A sum of squares for two coupled anharmonic coordinates

(a) A particle in two dimensions has H = −∇² + V with V = 2x⁴ + 9x²y² + y⁴/2 + x²/2 (ħ²/2m = 1). E₀ is its lowest energy. Enclose E₀ between a sum of squares and a Gaussian.
(b) As in (a), with V = 2x⁴ + 9x²y² + y⁴/2 + 4x².
(c) As in (a), with V = 2x⁴ + 9x²y² + y⁴/2 + 9x².

Bounds are rounded outwards (lower ones down, upper ones up). Gaps and percentages come from the rounded numbers as printed.

(a) For any real vector field W, H = ΣAᵢ†Aᵢ + U with Aᵢ = ∂ᵢ + Wᵢ and U = V + div W − |W|². So E₀ ≥ min U.

W = (x, y) has div W = 2 and |W|² = x² + y², so
  U = 2x⁴ + 9x²y² + y⁴/2 − x²/2 − y² + 2
    = 2(x² − 1/8)² + (1/2)(y² − 1)² + 9x²y² + 47/32
and E₀ ≥ 47/32 > 1.46.

W = (3x/2, y) has div W = 5/2 and |W|² = 9x²/4 + y², so
  U = 2x⁴ + 9x²y² + y⁴/2 − 7x²/4 − y² + 5/2
    = 2(x² + y²/4 − 7/16)² + (3/8)(y² − 3/4)² + 8x²y² + 61/32
and E₀ ≥ 61/32 > 1.90.

Upper bound. Let ψ² be Gaussian with variances (α, β) and mean 0, so that its kinetic energy is 1/(4α) + 1/(4β). Here ⟨V⟩ = 6α² + 9αβ + 3β²/2 + α/2. With α = 1/5 and β = 3/10, E₀ ≤ (5/4 + 5/6) + (6/25 + 27/50 + 27/200 + 1/10) = 1859/600 < 3.10.

So 1.90 ≤ E₀ ≤ 3.10, a gap of 40% of the zero-point energy. Numerically (uncertified) E₀ ≈ 3.030. On the same scale the lower bounds 1.46 and 1.90 miss it by 52% and 37%, and the upper by 2.3%.

(b) W = (x, y) has div W = 2 and |W|² = x² + y², so
  U = 2x⁴ + 9x²y² + y⁴/2 + 3x² − y² + 2
    = 2(x² − y²/4 + 1/4)² + (3/8)(y² − 1)² + 10x²y² + 2x² + 3/2
and E₀ ≥ 3/2 = 1.5.

W = (7x/3, 5y/6) has div W = 19/6 and |W|² = 49x²/9 + 25y²/36, so
  U = 2x⁴ + 9x²y² + y⁴/2 − 13x²/9 − 25y²/36 + 19/6
    = 2(x² + y²/4 − 13/36)² + (3/8)(y² − 4/9)² + 8x²y² + 1835/648
and E₀ ≥ 1835/648 > 2.83.

Upper bound. Here ⟨V⟩ = 6α² + 9αβ + 3β²/2 + 4α. With α = 1/6 and β = 1/3, E₀ ≤ (3/2 + 3/4) + (1/6 + 1/2 + 1/6 + 2/3) = 15/4 = 3.75.

So 2.83 ≤ E₀ ≤ 3.75, a gap of 25% of the zero-point energy. Numerically (uncertified) E₀ ≈ 3.704. On the same scale the lower bounds 1.50 and 2.83 miss it by 60% and 24%, and the upper by 1.2%.

(c) W = (x, y) has div W = 2 and |W|² = x² + y², so
  U = 2x⁴ + 9x²y² + y⁴/2 + 8x² − y² + 2
    = 2(x² − y²/4 + 1/4)² + (3/8)(y² − 1)² + 10x²y² + 7x² + 3/2
and E₀ ≥ 3/2 = 1.5.

W = (10x/3, y) has div W = 13/3 and |W|² = 100x²/9 + y², so
  U = 2x⁴ + 9x²y² + y⁴/2 − 19x²/9 − y² + 13/3
    = 2(x² + 3y²/8 − 19/36)² + (7/32)(y² − 10/21)² + 15x²y²/2 + 2113/567
and E₀ ≥ 2113/567 > 3.726.

Upper bound. Here ⟨V⟩ = 6α² + 9αβ + 3β²/2 + 9α. With α = 1/8 and β = 1/3, E₀ ≤ (2 + 3/4) + (3/32 + 3/8 + 1/6 + 9/8) = 433/96 < 4.511.

So 3.726 ≤ E₀ ≤ 4.511, a gap of 18% of the zero-point energy. Numerically (uncertified) E₀ ≈ 4.4671. On the same scale the lower bounds 1.500 and 3.726 miss it by 66% and 17%, and the upper by 0.98%.